Bottom of the lowest band, from local energies, in a body-centred orthorhombic lattice with space group Imm2

A particle in the infinite continuum has H = −∇² + V, where

V = 0.3 C₁ − 0.5 C₂ + 0.4 C₃
C₁ = cos x cos z
C₂ = cos x sin z
C₃ = cos y cos z

The coordinates are the phases bᵢ·r of the conventional cell's reciprocal basis, so ∇² = ∂x² + 1.5∂y² + 0.5∂z², with energies in units of ħ²b₁²/2m. Reciprocal vectors G = (h, j, l) have integer entries with h + j + l even, and |G|² = h² + 1.5j² + 0.5l². Bound the least energy E₀, which is measured from V's mean.

Bounds are rounded outwards (lower ones down, upper ones up). Percentages come from the printed numbers.

Term by term V ≥ −(0.3×1 + 0.5×1 + 0.4×1) = −1.2, and subdividing the cell proves V ≥ v = −0.861. To improve on E₀ ≥ −0.861, write H = (∇ + ∇S)†·(∇ + ∇S) + ε, with S real and periodic. Here ε = V + ∇²S − |∇S|² is the local energy of exp(−S). The first term is nonnegative and annihilates exp(−S), so min ε ≤ E₀ ≤ max ε (Barta).

Build S from C₁, C₂ and C₃. Each symmetrized wave C below has −∇²C = tC, so its coefficient in ∇Cᵢ·∇Cⱼ is that in CᵢCⱼ times (tᵢ + tⱼ − t)/2.

wave | t | size at most
C₁ | 1.5 | 1
C₂ | 1.5 | 1
C₃ | 2 | 1
C₄ = cos 2z | 2 | 1
C₅ = sin 2z | 2 | 1
C₆ = cos x cos y | 2.5 | 1
C₇ = cos 2x | 4 | 1
C₈ = cos x cos y cos 2z | 4.5 | 1
C₉ = cos x cos y sin 2z | 4.5 | 1
C₁₀ = cos 2x cos 2z | 6 | 1
C₁₁ = cos 2x sin 2z | 6 | 1
C₁₂ = cos 2y | 6 | 1
C₁₃ = cos 2y cos 2z | 8 | 1

C₁² = 1/4 + (1/4) C₄ + (1/4) C₇ + (1/4) C₁₀, so |∇C₁|² = 3/8 + (1/8) C₄ − (1/8) C₇ − (3/8) C₁₀
C₁C₂ = (1/4) C₅ + (1/4) C₁₁, so ∇C₁·∇C₂ = (1/8) C₅ − (3/8) C₁₁
C₁C₃ = (1/2) C₆ + (1/2) C₈, so ∇C₁·∇C₃ = (1/4) C₆ − (1/4) C₈
C₂² = 1/4 − (1/4) C₄ + (1/4) C₇ − (1/4) C₁₀, so |∇C₂|² = 3/8 − (1/8) C₄ − (1/8) C₇ + (3/8) C₁₀
C₂C₃ = (1/2) C₉, so ∇C₂·∇C₃ = −(1/4) C₉
C₃² = 1/4 + (1/4) C₄ + (1/4) C₁₂ + (1/4) C₁₃, so |∇C₃|² = 1/2 + (1/4) C₄ − (1/4) C₁₂ − (1/2) C₁₃

For S = s₁C₁ + s₂C₂ + s₃C₃, ε has mean −0.375 s₁² − 0.375 s₂² − 0.5 s₃², and its terms include C₁ times 0.3 − 1.5 s₁, C₂ times −0.5 − 1.5 s₂ and C₃ times 0.4 − 2 s₃.

The coefficients 0.2, −1/3 and 0.2 would make ∇²S cancel V. Tuned for a term-by-term estimate, S = 0.2 C₁ − 0.33 C₂ + 0.2 C₃ gives
ε = −0.0758375 − 0.005 C₂ − 0.0013875 C₄ + 0.0165 C₅ − 0.02 C₆ + 0.0186125 C₇ + 0.02 C₈ − 0.033 C₉ − 0.0258375 C₁₀ − 0.0495 C₁₁ + 0.01 C₁₂ + 0.02 C₁₃.
The waves add up to at most 0.21984 in size, so E₀ ≥ −0.2957.

Tuned for the true minimum, S = 0.17 C₁ − 0.29 C₂ + 0.19 C₃ gives
ε = −0.060425 + 0.045 C₁ − 0.065 C₂ + 0.02 C₃ − 0.002125 C₄ + 0.012325 C₅ − 0.01615 C₆ + 0.014125 C₇ + 0.01615 C₈ − 0.02755 C₉ − 0.0207 C₁₀ − 0.036975 C₁₁ + 0.009025 C₁₂ + 0.01805 C₁₃.
At (0, π/2, π), ε ≈ −0.1412, and subdivision proves −0.1509 ≤ ε ≤ 0.092 everywhere.

Since min ε is concave in S, it can be maximized numerically, and then proved by subdivision. The listed waves join S in order of their terms' sizes in the last ε above. The shortfall is measured from the upper end of −0.07530 ≤ E₀ ≤ −0.07529, which Ritz's method and a Schur complement give in 717 fully symmetric functions (the ground state is positive, so it has that symmetry).

waves in S | rounded coefficients of C₁, C₂, C₃ | E₀ ≥ | relative shortfall | time
C₁, C₂ and C₃ | 0.18, −0.29, 0.19 | −0.1492 | 98% | 0.1 s
+ C₉, C₁₁ | 0.19, −0.31, 0.17 | −0.1309 | 74% | 0.1 s
+ C₆, C₁₀, C₁₃ | 0.19, −0.32, 0.19 | −0.1063 | 41% | 0.3 s
+ C₄, C₅, C₇, C₈, C₁₂ | 0.20, −0.32, 0.20 | −0.0860 | 14% | 0.5 s
+ 13 more from the previous row's ε | 0.20, −0.32, 0.20 | −0.0789 | 4.8% | 4.6 s

Second-order perturbation theory gives −0.3²×(1/4)/1.5 − 0.5²×(1/4)/1.5 − 0.4²×(1/4)/2 ≈ −0.07667, which is provably too low, by about 1.8% of |E₀|.

Scale V by λ, and compare the first row's bound and relative shortfall with those of the Schur complement on the 7 functions of least t, which lowers λV among the rest to a floor proved afresh for each λ. Barta's bounds use the unrounded coefficients.

λ | E₀ at most | floor of λV | rounded coefficients in S | Barta | Schur
0.25 | −0.00478605 | −0.216 | 0.050, −0.081, 0.050 | −0.01065 (123%) | −0.00478645 (0.0084%)
1 | −0.07529 | −0.861 | 0.18, −0.29, 0.19 | −0.1492 (98%) | −0.07577 (0.64%)
4 | −1.01 | −3.45 | 0.47, −0.77, 0.61 | −1.46 (45%) | −1.74 (72%)
16 | −8.23 | −13.8 | 1.0, −1.7, 1.4 | −9.09 (10%) | −14.12 (72%)

Barta's bound is the higher only at λ = 4 and 16.